Casimir inequalities for the spin-½ Heisenberg para-phenylene chain

Each cell n ∈ ℤ has spins aₙ, bₙ, cₙ, dₙ, fₙ and gₙ of length ½ (ħ = 1), and

H = Σₙ [2 (aₙ·bₙ + aₙ·cₙ + bₙ·dₙ + cₙ·fₙ + dₙ·gₙ + fₙ·gₙ) − 3 gₙ·aₙ₊₁].

Bound the ground-state energy per cell, e, in exact rationals by adding angular momenta.

Bounds and percentage ranges are rounded outwards (lower ends down, upper ends up), but a fraction's decimal after ≈ is rounded to the nearest. The gap and percentages come from the printed bounds.

Averaged over n, let x = ⟨aₙ·bₙ + aₙ·cₙ + dₙ·gₙ + fₙ·gₙ⟩/4, y = ⟨bₙ·dₙ + cₙ·fₙ⟩/2 and z = ⟨gₙ·aₙ₊₁⟩, so that e = 8x + 4y − 3z. A block here is two groups of spins, with one coupling inside each and one between them. The pairs in a group of total length A add up to [A(A + 1) − Σs(s + 1)]/2, and groups of lengths A ≥ B have a scalar product in [−B(A + 1), AB]. A block's lowest level, averaged over its images under the lattice's symmetries, is a linear inequality on the means, and a linear program combines these.

Single bonds give x ≥ −3/4, y ≥ −3/4 and z ≤ 1/4, so e ≥ −6 − 3 − 3/4 = −39/4 = −9.75.

Blocks of three spins:
- a₁·(b₁ + c₁) ≥ −½×(1 + 1), so x ≥ −1/2 (the last optimum had −3/4).
- b₁·(a₁ + d₁) ≥ −½×(1 + 1), so x + y ≥ −1 (was −3/2).
Then e = 4x + 4(x + y) − 3z ≥ −2 − 4 − 3/4 = −27/4 = −6.75. An optimal point is x = −1/2, y = −1/2, z = 1/4. Such blocks of four, five or six gain nothing in x, y and z alone.

All two-group blocks of up to six among seven consecutive spins (ordered a₁, b₁, c₁, d₁, f₁, g₁, a₂, …), with 14 unknowns, stay at −27/4.

From above, take products of blocks in which two groups at full length are coupled to their least total spin. The projection theorem gives the moments, and a bond between blocks has their product. Periods of 1 and 2 cells were searched.
- Single spins, repeated every two cells: point a₁, d₁, f₁, b₂, c₂, g₂ up and b₁, c₁, g₁, a₂, d₂, f₂ down. Then x = −1/4, y = −1/4 and z = 1/4, so e ≤ −15/4 = −3.75.
- Pairs, repeated every cell: couple a₁ with c₁ to a singlet, so that ⟨a₁·c₁⟩ = −3/4; likewise b₁ with d₁; likewise f₁ with g₁. Then x = (2×0 − 2×3/4)/4 = −3/8, y = (−3/4 + 0)/2 = −3/8 and z = 0, so e ≤ −9/2 = −4.5.
- Up to five spins, repeated every two cells: couple a₁ + d₁ (spin 1) with b₁ to total spin ½, pointing up, so that, for example, ⟨a₁·b₁⟩ = −1/2, ⟨aᶻ₁⟩ = 1/3 and ⟨bᶻ₁⟩ = −1/6; likewise c₁ + g₁ with f₁, pointing down; likewise a₂ + d₂ with b₂, pointing down; likewise c₂ + g₂ with f₂, pointing up. Then x = (−4×1/2 − 4×1/9)/8 = −11/36, y = −1/2 and z = 1/9, so e ≤ −43/9 ≈ −4.7778.

Numerically, weighted clusters of 13 spins certify e ≥ −5.899 (0.3 s for the best cluster tried), and a matrix-product state of bond dimension 32 certifies e ≤ −5.880 (0.8 s). The gap between the rational bounds −27/4 and −43/9 is 1.97, about 34% of |e| ≈ 5.880. By the numerical bounds, the rational lower bound's own error is 43 to 45% of that gap.

The matrix-product state has x = −0.439, y = −0.476 and z = 0.155 (uncertified). Its excess over −27/4 is the sum of each inequality's slack times its multiplier:

inequality | slack | multiplier | product
x ≥ −1/2 | 0.061 | 4 | 0.244
x + y ≥ −1 | 0.085 | 4 | 0.340
z ≤ 1/4 | 0.095 | 3 | 0.285

These products, from the rounded means, add up to 0.869.